Bounds on the charge gap of borepin in the Pariser–Parr–Pople model

The molecule is C₆H₇B, with the SMILES B1C=CC=CC=C1. Its seven heavy atoms, numbered in that order, have one π orbital each, and the seven bonds are 1–2–…–7 and 1–7. The Hamiltonian is H = −t Σ hᵢⱼ + Σ εᵢnᵢ + U Σ nᵢ↑nᵢ↓ + Σ Vᵢⱼ(nᵢ − zᵢ)(nⱼ − zⱼ), where hᵢⱼ = Σσ (c†ᵢσ cⱼσ + h.c.) hops along a bond. Here t = 2.4 eV and U = 8 eV. The site energy εᵢ is 7 eV on boron 1, and 0 elsewhere. The core charge zᵢ is 0 on atom 1, and 1 elsewhere. The geometry is idealized as flat, with bonds of 1.4 Å and regular rings. The last sum has each pair of atoms once. At r Å apart, Vᵢⱼ is the screened form U/(2√(1 + 0.6117r²)) rounded to 0.01 eV, which at the shortest distances gives 2.70 eV at 1.40 Å, 1.81 eV at 2.52 Å and 1.51 eV at 3.146 Å.

E(N) is the lowest energy of this finite lattice model with N π electrons and any spin. We bound Δ = E(7) + E(5) − 2E(6), the model's ionization energy less its electron affinity.

Bounds are rounded outwards (lower ones down, upper ones up). Differences and percentages come from the printed numbers.

The Hückel levels are −4.4612, −2.9928, −1.8075, 1.0681, 2.3843, 4.3247 and 8.4845 eV, so six free electrons close a shell below a gap of 2.8756 eV. Atom by atom, the frontier orbitals are (0.28, 0.51, 0.11, −0.43, −0.43, 0.11, 0.51) at −1.8075 eV and (0, 0.52, −0.23, −0.42, 0.42, 0.23, −0.52) at 1.0681 eV. The interaction alone is least for occupations such as 1011110, 1111110 and 1111111, with 5, 6 and 7 electrons.

energy | N = 5 | N = 6 | N = 7 | second difference
free electrons | −16.7155 | −18.5230 | −17.4549 | 2.8756
least interaction energy | −3.59 | −2.7 | 0 | 1.81
best determinant found (upper bounds) | −12.343 | −11.634 | −5.834 | 5.091
Lanczos vector (upper bounds) | −13.271 | −12.960 | −6.954 | 5.695

The Lanczos vectors have spins 1/2, 0 and 1/2. To prove Δ > 0, lower bounds on E(5) and E(7) must add up to more than 2×(−12.960) = −25.920 eV. For each N we minimize ⟨H⟩ over moments for which ⟨A†B⟩ is a positive semidefinite matrix and ⟨A†(Σnᵢ − N)⟩ = 0, averaging over the symmetry (2↔7, 3↔6, 4↔5), and verify the dual solution in interval arithmetic. For N = 5 and 7 every multiplet has a member with total Sᶻ = ½, so that is fixed too. Rung 0 draws A and B from 1, cᵢσ, nᵢ, nᵢ↑nᵢ↓, cᵢ↑cᵢ↓ and the spins Sᵢ, and each later rung adds a family, all together with adjoints, spin-rotated images and i ↔ j.

rung | added | most moments | seconds | E(5) ≥ | E(6) ≥ | E(7) ≥ | Δ ≥ | Δ ≤
0 | – | 159 | 0.4 | −17.671 | −19.227 | −13.503 | −5.254 | 18.229
1 | nᵢ↓cᵢ↑ on the 7 atoms | 225 | 0.4 | −14.927 | −14.411 | −8.807 | 2.186 | 8.597
2 | c†c and cc on all 21 pairs (the D, Q and G conditions) | 1089 | 17 | −13.403 | −13.142 | −7.220 | 5.297 | 6.059
3 | Sᶻᵢcⱼ↑ + S⁻ᵢcⱼ↓ on the 7 bonds | 1241 | 21 | −13.399 | −13.131 | −7.198 | 5.323 | 6.037
4 | nᵢcⱼ↑ on the 7 bonds | 1526 | 26 | −13.388 | −13.126 | −7.182 | 5.350 | 6.027
5 | c†ⱼ↓cᵢ↑cᵢ↓ on the 7 bonds | 1916 | 36 | −13.361 | −13.085 | −7.140 | 5.419 | 5.945
6 | Sᶻᵢcₖ↑ + S⁻ᵢcₖ↓ on the 7 pairs i, k two bonds apart | 2425 | 61 | −13.345 | −13.059 | −7.102 | 5.473 | 5.893

Rung 1 is the first to prove Δ > 0. By the last, six electrons are favoured over both 5 and 7 for every chemical potential between −12.960 + 13.345 = 0.385 and −7.102 + 12.960 = 5.858 eV. From rung 2 on, the interaction provably widens the free gap of 2.8756 eV. Rung 2 shows that the determinants' 5.091 eV is too low. The last brackets on the three energies are 0.074, 0.099 and 0.148 eV wide, which makes that on Δ 0.420 eV wide, or 7.4% of the trial states' |Δ|.

Rung 6 gives these bounds when it is told less about the sector.

rung 6 with | E(5) ≥ | E(6) ≥ | E(7) ≥ | Δ ≥ | Δ ≤
no condition on Sᶻ | −13.415 | −13.059 | −7.187 | 5.318 | 5.893
only ⟨Σnᵢ⟩ = N | −13.416 | −13.060 | −7.188 | 5.316 | 5.895

These are some of the last rung's uncertified moments, with the symmetry-averaged trial states' in brackets.

moment | N = 5 | N = 6 | N = 7
⟨n₁⟩ | 0.235 (0.230) | 0.393 (0.387) | 0.549 (0.526)
⟨n₂⟩ | 0.757 (0.758) | 0.927 (0.929) | 1.121 (1.138)
⟨n₃⟩ | 0.857 (0.862) | 0.926 (0.925) | 1.014 (1.001)
⟨n₄⟩ | 0.769 (0.765) | 0.951 (0.952) | 1.091 (1.098)
Σ⟨nᵢ↑nᵢ↓⟩ | 0.519 (0.544) | 0.843 (0.873) | 1.230 (1.293)